One proton and three neutrons in the 0d5/2 shell with a Gaussian force: bounds on the lowest I = 3, T = 1 level

One proton and three neutrons occupy one j = 5/2 orbit, a finite basis of 12 states, as in the simplest model of ²⁰F on a ¹⁶O core. In MeV,
H = −2 n₀ − 1.8 n₁ − 1.55 n₂ − 1.36 n₃ − 1.3 n₄ − 1.68 n₅,
where n_J counts the pairs of angular momentum J = 0, …, 5 (isospin 1 for even J, 0 for odd). The pair energies come, scaled and rounded, from an attraction ∝ exp(−r²/μ²) that is the same in all partial waves, with μ = 1.5 in units of the oscillator length. Bound E, the lowest of the three levels with total spin I = 3 and isospin T = 1.

Bounds are rounded outwards (lower ones down, upper ones up), and the certificate's collected terms down. Gaps and percentages come from the printed numbers.

⟨H⟩ depends only on the mean n_J ≥ 0, so minimizing it under any conditions that every state obeys bounds E from below. There are 4·3/2 = 6 pairs, so E ≥ 6·(−2) = −12. Written as a sum over pairs, T² fixes Y = n₀ + n₂ + n₄ at T(T + 1)/2 + 3·4·2/8 = 4. Likewise I² fixes X = 2 n₁ + 6 n₂ + 12 n₃ + 20 n₄ + 30 n₅ at I(I + 1) + 4·2·j(j + 1) = 12 + 70 = 82. These sum rules give −10.59, at n₀ = 29/10, n₄ = 11/10 and n₅ = 2.

The square of the rank-k multipole operator (k = 2, …, 5) can't be negative. Recoupled into pairs, it is G_k = 4 + 2 Σ R_k(J) n_J ≥ 0, with R_k(J) = −6(−1)^J{5/2 5/2 J; 5/2 5/2 k} (a 6j symbol). The isovector one (k ≥ 1) is G′_k = 12 + 2 (Σ_(J even) − 3 Σ_(J odd)) R_k(J) n_J ≥ 0. The SO(5) quasi-spin Casimir gives n₀ = [(4 − v)(14 − v)/4 + t(t + 1) − 2]/6 at seniority v and reduced isospin t. State counting allows (v, t) = (2, 0) and (4, 1), with n₀ = 2/3 and 0, so n₀ ≤ 2/3.

Of these 10 inequalities the minimum violates four. Each step imposes the violated one that raises the bound most.
1. Imposing n₀ ≤ 2/3 gives E ≥ −9.83, at n₀ = 2/3, n₂ = 67/21, n₄ = 1/7 and n₅ = 2. In its place, G₅ (which was −1.8) would give −10.21, G₃ (which was −2.3) would give −10.37 and G′₁ (which was −2.1) would give −10.46.
2. G′₁ = 12 − (70 n₀ − 186 n₁ + 46 n₂ − 66 n₃ − 10 n₄ + 150 n₅)/35 is −72/35 there. Imposing G′₁ ≥ 0 gives E ≥ −9.77, at n₀ = 2/3, n₁ = 9/56, n₂ = 241/84, n₄ = 13/28 and n₅ = 103/56.
Now all 10 hold. For a certificate, subtract the conditions with rounded multipliers, collect terms, and give all 6 pairs the lowest coefficient:
H ≥ H − 0.3429 (2/3 − n₀) − 0.02969 G′₁ − 0.3889 (Y − 4) − 0.01446 (X − 82)
≥ 2.156 − 1.987 n₀ − 1.987 n₁ − 1.987 n₂ − 1.590 n₃ − 1.987 n₄ − 1.987 n₅
≥ 2.156 − 6·1.987 ≥ −9.77.
Leaving out one group at a time, the linear program falls to −10.13 without seniority and to −9.83 without the G′_k, and can spare the even-rank G_k or the odd-rank G_k.

Trial states in this sector bound E from above. The best I = 3, T = 1 vector in 10 determinants (7 ms), with n_J ≈ 0.51, 0.42, 1.86, 0.55, 1.63, 1.03, gives E ≤ −9.25. (A state of greatest G₂ does as well, to two decimals.) The best vector's excess of 0.52 MeV over −9.77 comes from the certificate's terms (multiplier times value in the unrounded state), led by 0.02969·7.87 for G′₁ (45%), 0.397·0.554 for n₃ (42%) and 0.3429·0.155 for (2/3 − n₀) (10%). The other 3% is rounding.

For O of the form a†a†a† (T1) or a†a†a (T2), the three-body terms of O†O + OO† ≥ 0 cancel, which leaves 25 matrix conditions on the n_J, of size ≤ 6. Step 2 violates four, above all T2 at rank 5/2 and isospin 1/2. That one implies −8 n₀ + 37 n₁ − 2 n₂ + 12 n₃ + 7 n₄ − 3 n₅ ≥ 0, where step 2 has −7.4, and this cut alone gives −9.72. With all 25, a minimum (uncertified) has n_J ≈ 0.67, 0.40, 2.40, 0.00, 0.94, 1.60.
conditions | E ≥ | gap | time
sum rules | −10.59 | 383% | <1 ms
linear program | −9.77 | 149% | <1 ms
+ T1 | −9.77 | 149% | 10 ms
+ T2 | −9.68 | 123% | 30 ms
Gaps to the upper bound are shares of the 0.35 MeV of binding below −8.90, the mean energy of all T = 1 states. So −9.68 ≤ E ≤ −9.25 MeV, with the lower bound from the T2 row, whose own certificate isn't printed.

Adding ⟨H⟩ ≤ −9.25 and extremizing each n_J encloses its mean in the true lowest state.
J | linear program | + T1, T2
0 | 0.00 to 0.67 | 0.00 to 0.67
1 | 0.00 to 1.41 | 0.00 to 1.14
2 | 0.50 to 3.83 | 0.91 to 3.33
3 | 0.00 to 0.90 | 0.00 to 0.90
4 | 0.17 to 2.90 | 0.66 to 2.42
5 | 0.59 to 1.84 | 0.73 to 1.61